A ground-state bootstrap for a spin-½ chain with XIX, YZY, XZ and ZX terms

Each site n ∈ ℤ has a spin ½, with Pauli matrices Xₙ, Yₙ, Zₙ, and

H = Σₙ [XₙXₙ₊₂ + YₙZₙ₊₁Yₙ₊₂ + XₙZₙ₊₁ + ZₙXₙ₊₁].

Without a trial state, bound ⟨XₙZₙ₊₁⟩ and the energy per site, e, in every translation-invariant ground state.

Bounds are rounded outwards (lower ones down, upper ones up). Widths and percentages come from the printed bounds.

A ground state is stationary and no local operator A can lower its energy, so ⟨[H, A]⟩ = 0 and ⟨A†[H, A]⟩ ≥ 0. Here

[H, Xₙ] = 2i(Xₙ₋₁Yₙ + YₙXₙ₊₁ − Yₙ₋₂Zₙ₋₁Zₙ + Yₙ₋₁YₙYₙ₊₁ − ZₙZₙ₊₁Yₙ₊₂),
[H, Yₙ] = 2i(−Xₙ₋₁Xₙ + Zₙ₋₁Zₙ − XₙXₙ₊₁ + ZₙZₙ₊₁ + Xₙ₋₂Zₙ + ZₙXₙ₊₂ − Yₙ₋₁XₙYₙ₊₁),
[H, Zₙ] = 2i(−Zₙ₋₁Yₙ − YₙZₙ₊₁ − Xₙ₋₂Yₙ − YₙXₙ₊₂ + Yₙ₋₂Zₙ₋₁Xₙ + XₙZₙ₊₁Yₙ₊₂).

A semidefinite program over locally translation-invariant density matrices on four spins gives only ⟨XₙZₙ₊₁⟩ ≥ −0.708. Each line adds one equation, or the real part of one inequality, rescaled and with its strings translated to the origin. It was picked for its gain and brevity, from up to 12 violated ones tried at that step. Its value at the previous optimum and the program's new bound follow. Any last steps that gained almost nothing are left out.
- A = 2X₁ − 2iY₁X₂ − iZ₁Y₂: ⟨5X₁Z₂ − 4Y₁Y₂ + 15Z₁X₂ + 16X₁X₃ − 4Z₁Z₃ − 4X₁Z₄ − 8X₁Y₂Y₃ + 21Y₁Z₂Y₃ − 4Y₁Z₂Y₄⟩ ≤ −8 (was −3.54), and now ⟨XₙZₙ₊₁⟩ ≥ −0.707.
- A = X₁Y₂: ⟨X₁ − Y₁Y₂ + X₁X₂X₃ − X₁X₂Z₃ − X₁Y₂Y₃ − X₁Z₂Z₃ − X₁Z₂X₄ + Y₁Z₂Z₃Y₄⟩ = 0 (was −0.46), and now ⟨XₙZₙ₊₁⟩ ≥ −0.699.

Starting afresh from ⟨XₙZₙ₊₁⟩ ≤ 0.708:
- A = X₂ − 2iX₁Y₂: ⟨13X₁Z₂ + 5Z₁X₂ + 12X₁X₃ − 4Y₁Y₂X₃ + 11Y₁Z₂Y₃⟩ ≤ −4 (was 9.19), and now ⟨XₙZₙ₊₁⟩ ≤ 0.659.
- A = X₁Y₂: ⟨X₁ − Y₁Y₂ + X₁X₂X₃ − X₁X₂Z₃ − X₁Y₂Y₃ − X₁Z₂Z₃ − X₁Z₂X₄ + Y₁Z₂Z₃Y₄⟩ = 0 (was 0.57), and now ⟨XₙZₙ₊₁⟩ ≤ 0.625.
- A = Z₁ − X₂ + 2iX₁Y₂: ⟨14X₁Z₂ − 2Y₁Y₂ + 2Z₁X₂ + 14X₁X₃ + 2X₁Y₂Y₃ − 4Y₁Y₂X₃ + 13Y₁Z₂Y₃ − 4Y₁Z₂Y₄⟩ ≤ −4 (was −3.06), and now ⟨XₙZₙ₊₁⟩ ≤ 0.615.
- A = Y₁X₂: ⟨X₁ − Y₁Y₂ + X₁X₂X₃ − Y₁Y₂X₃ − Z₁X₂X₃ − Z₁Z₂X₃ − X₁Z₃X₄ + Y₁Z₂Z₃Y₄⟩ = 0 (was −0.50), and now ⟨XₙZₙ₊₁⟩ ≤ 0.613.

Starting afresh from e ≤ 2.171:
- A = Y₁ + Y₂ − 2iZ₁Z₂: ⟨9X₁Z₂ + 4Y₁Y₂ + 9Z₁X₂ + 10X₁X₃ + 4Z₁Z₃ + 2X₁Z₄ + 2Z₁X₄ − 2X₁Y₂Y₃ − 2Y₁Y₂X₃ + 9Y₁Z₂Y₃⟩ ≤ −4 (was 27.17), and now e ≤ 0.191.
- A = X₂ − 2iX₁Y₂ − iY₁Z₂: ⟨6X₁Z₂ − 2Y₁Y₂ + 2Z₁X₂ + 6X₁X₃ − 2Z₁Z₃ − 2Z₁X₄ − 2Y₁Y₂X₃ + 6Y₁Z₂Y₃ − Y₁Z₃Y₄⟩ ≤ −2 (was 2.87), and now e ≤ −0.019.
- A = Y₁ + Y₂ + 2iX₁X₂: ⟨7X₁Z₂ + 4Y₁Y₂ + 7Z₁X₂ + 6X₁X₃ + 5Y₁Z₂Y₃⟩ ≤ −4 (was −0.81), and now e ≤ −0.168.

The state may be averaged over complex conjugation and over the Pauli strings that commute with H, which settles many equations. With the remaining ones that fit the window (for single strings A within it), and the inequalities of all A on k adjacent spins, the bounds are as follows. Widths are those of e, relative to the estimate |e| ≈ 1.38648 from the trial state below.

spins | k | equations | ⟨XₙZₙ₊₁⟩ | e | width / |e| | time
3 | 1 | 1 | −0.708 to 0.708 | −2.001 to 0.001 | 144% | 0.06 s
4 | 2 | 5 | −0.688 to 0.573 | −1.608 to −0.563 | 75% | 0.1 s
5 | 3 | 22 | −0.562 to 0.269 | −1.541 to −0.824 | 52% | 1 s
6 | 3 | 92 | −0.520 to 0.199 | −1.434 to −0.833 | 43% | 26 s

A matrix-product state of bond dimension 32 has ⟨XₙZₙ₊₁⟩ = −0.3854 and proves e ≤ −1.38648. On five spins:

conditions | ⟨XₙZₙ₊₁⟩
equations only | −0.640 to 0.648
equations, k = 1 | −0.640 to 0.587
equations, k = 2 | −0.625 to 0.435
equations, k = 3 | −0.562 to 0.269
e ≤ −1.38648 only | −0.564 to −0.004
equations, k = 3, e ≤ −1.38648 | −0.483 to −0.085

The interval from commutators, of width 0.831, is 1.5 times wider than the one from the trial energy, of width 0.560. On five spins positivity alone gives e ≥ −1.541, and commutators add nothing to these digits. Without a trial state, the best bounds are −0.520 ≤ ⟨XₙZₙ₊₁⟩ ≤ 0.199 and −1.434 ≤ e ≤ −0.833. They come from the first table's row for six spins. The programs' certificates are not printed.